A particle in a polyiamond of 30 triangles

·· ·· ·· ·· ▲A ·· ·· ·· ·· ··
·· ▲B ·· ▲C ▼D ▲E ·· ·· ·· ··
·· ▼F ▲G ▼H ▲I ▼J ▲K ·· ·· ··
▼L ▲M ▼N ▲O ▼P ▲Q ▼R ▲S ·· ▲T
▲U ▼V ▲W ▼X ▲Y ▼Z ▲a ▼b ▲c ▼d

These equilateral triangles of side 1 are joined along their common edges. Bound the lowest eigenvalue λ₁ of the continuum −∇² with hard walls. How much must be known about the higher levels?

Bounds are rounded outwards (lower ones down, upper ones up), and the tabulated levels μ are rounded down and Ritz values up. Gaps come from the printed bounds.

The area is 15√3/2, so Faber–Krahn gives λ₁ ≥ 1.398. Along the three lattice directions, chord lengths ℓ are at most (5, 4, 4) in N and X; (4, 4, 4) in O and P; (5, 4, 3) in G, H, J, R, Y and Z. Each chord costs at least π²/ℓ², |∇ψ|² is 2/3 of the three squared derivatives' sum, and no triangle, listed or not, has a smaller Σ1/ℓ² than the first, so λ₁ ≥ (2π²/3)(1/25 + 1/16 + 1/16) ≥ 1.085.

Crouzeix–Raviart functions are linear on each triangle and match only at edge midpoints. Their lowest level μ obeys μu = 16u − 4s, where s sums u over the other edges of an edge's two triangles. By Collatz–Wielandt, the largest s/u for any positive u on the 35 inner edges bounds μ from below:

edge | u | s | s/u ≤
AD | 11 | 20 + 18 = 38 | 3.455
BF | 11 | 38 | 3.455
CD | 20 | 11 + 42 + 18 = 71 | 3.550
CH | 42 | 20 + 60 + 69 = 149 | 3.548
DE | 18 | 11 + 20 + 33 = 64 | 3.556
EJ | 33 | 18 + 62 + 37 = 117 | 3.546
FG | 38 | 11 + 60 + 65 = 136 | 3.579
GH | 60 | 42 + 38 + 65 + 69 = 214 | 3.567
GN | 65 | 38 + 60 + 57 + 77 = 232 | 3.570
HI | 69 | 42 + 60 + 62 + 83 = 247 | 3.580
IJ | 62 | 33 + 69 + 83 + 37 = 222 | 3.581
IP | 83 | 69 + 62 + 86 + 79 = 296 | 3.567
JK | 37 | 33 + 62 + 35 = 130 | 3.514
KR | 35 | 37 + 56 + 30 = 123 | 3.515
LM | 26 | 57 + 35 = 92 | 3.539
MN | 57 | 65 + 26 + 35 + 77 = 203 | 3.562
MV | 35 | 26 + 57 + 17 + 25 = 125 | 3.572
NO | 77 | 65 + 57 + 86 + 67 = 275 | 3.572
OP | 86 | 83 + 77 + 67 + 79 = 306 | 3.559
OX | 67 | 77 + 86 + 37 + 39 = 239 | 3.568
PQ | 79 | 83 + 86 + 56 + 56 = 281 | 3.557
QR | 56 | 35 + 79 + 56 + 30 = 200 | 3.572
QZ | 56 | 79 + 56 + 35 + 30 = 200 | 3.572
RS | 30 | 35 + 56 + 16 = 107 | 3.567
Sb | 16 | 30 + 16 + 11 = 57 | 3.563
Td | 2 | 4 | 2.000
UV | 17 | 35 + 25 = 60 | 3.530
VW | 25 | 35 + 17 + 37 = 89 | 3.560
WX | 37 | 67 + 25 + 39 = 131 | 3.541
XY | 39 | 67 + 37 + 35 = 139 | 3.565
YZ | 35 | 56 + 39 + 30 = 125 | 3.572
Za | 30 | 56 + 35 + 16 = 107 | 3.567
ab | 16 | 16 + 30 + 11 = 57 | 3.563
bc | 11 | 16 + 16 + 4 = 36 | 3.273
cd | 4 | 2 + 11 = 13 | 3.250

So μ ≥ 16 − 4×111/31 = 52/31, from IJ. Liu's bound 1/λ₁ ≤ 1/μ + (0.1893h)² allows for what such functions miss on triangles of side h. With h = 1 it gives λ₁ ≥ 1.582. From above, take a continuous piecewise linear ψ with these values on the lattice with h = 1/2, where dots lie on the wall:

                     ·
                   ·   ·
         ·       ·   2   ·
       ·   ·   ·   5   5   ·
     ·   1   ·   8  11   7   ·
       ·   4  11  16  15   9   ·
 ·   ·   ·  11  18  20  17   9   ·       ·
   ·   3   9  16  20  20  15   7   ·   ·   ·
     ·   6  11  15  17  15  10   4   ·   0   ·
   ·   2   5   8   9   9   7   5   2   0   ·
 ·   ·   ·   ·   ·   ·   ·   ·   ·   ·   ·

With Σψ² = 4968 and Σψψ′ = 13058 over neighbouring pairs, λ₁ ≤ 32(14904 − 13058)/(14904 + 13058) ≤ 2.113. On finer meshes, the same two methods give:

h | edges | μ | lower | upper | gap/upper | time
1/2 | 160 | 1.895 | 1.863 | 2.104 | 11% | 20 ms
1/4 | 680 | 1.9466 | 1.938 | 2.021 | 4.1% | 40 ms
1/8 | 2800 | 1.9659 | 1.963 | 1.995 | 1.6% | 80 ms
1/16 | 11360 | 1.973 | 1.972 | 1.985 | 0.65% | 1.0 s (also bounding λ₂ to λ₅)

The finest mesh also proves λ₂ ≥ ρ = 4.51. For a normalized trial state u of energy Λ < ρ and a field σ with div σ = −Λu, let η² = ∫|σ − ∇u|². Lehmann–Goerisch gives 1/λ₁ ≤ 1/Λ + ρη²/(Λ²(ρ − Λ)).

degree | triangles | η² | lower | upper Λ | gap/upper | time
2 | 120 | 0.020 | 1.957 | 1.9932 | 1.8% | 20 ms
4 | 120 | 0.0054 | 1.9726 | 1.98223 | 0.49% | 40 ms
2 | 208, graded | 0.0029 | 1.9763 | 1.9815 | 0.26% | 30 ms
4 | 296, graded | 2.5×10⁻⁵ | 1.978868 | 1.9789134 | 0.0023% | 70 ms

Keep degree 4 without grading, whose lowest Ritz values are 1.9823, 4.538, 4.807 and 7.948. With n states, ρ must bound level n + 1 and exceed the n-th of these.

n | source of ρ | ρ | λ₁ ≥ | gap/1.9823
1 | two equal discs (Krahn–Szegő) | 2.79 | 1.963 | 0.97%
1 | h = 1/2 | 4.09 | 1.971 | 0.57%
1 | h = 1/4 | 4.38 | 1.9724 | 0.50%
1 | h = 1/16 | 4.51 | 1.9726 | 0.49%
2 | h = 1/16 | 4.79 | 1.9727 | 0.48%
4 | h = 1/16 | 8.22 | 1.9749 | 0.37%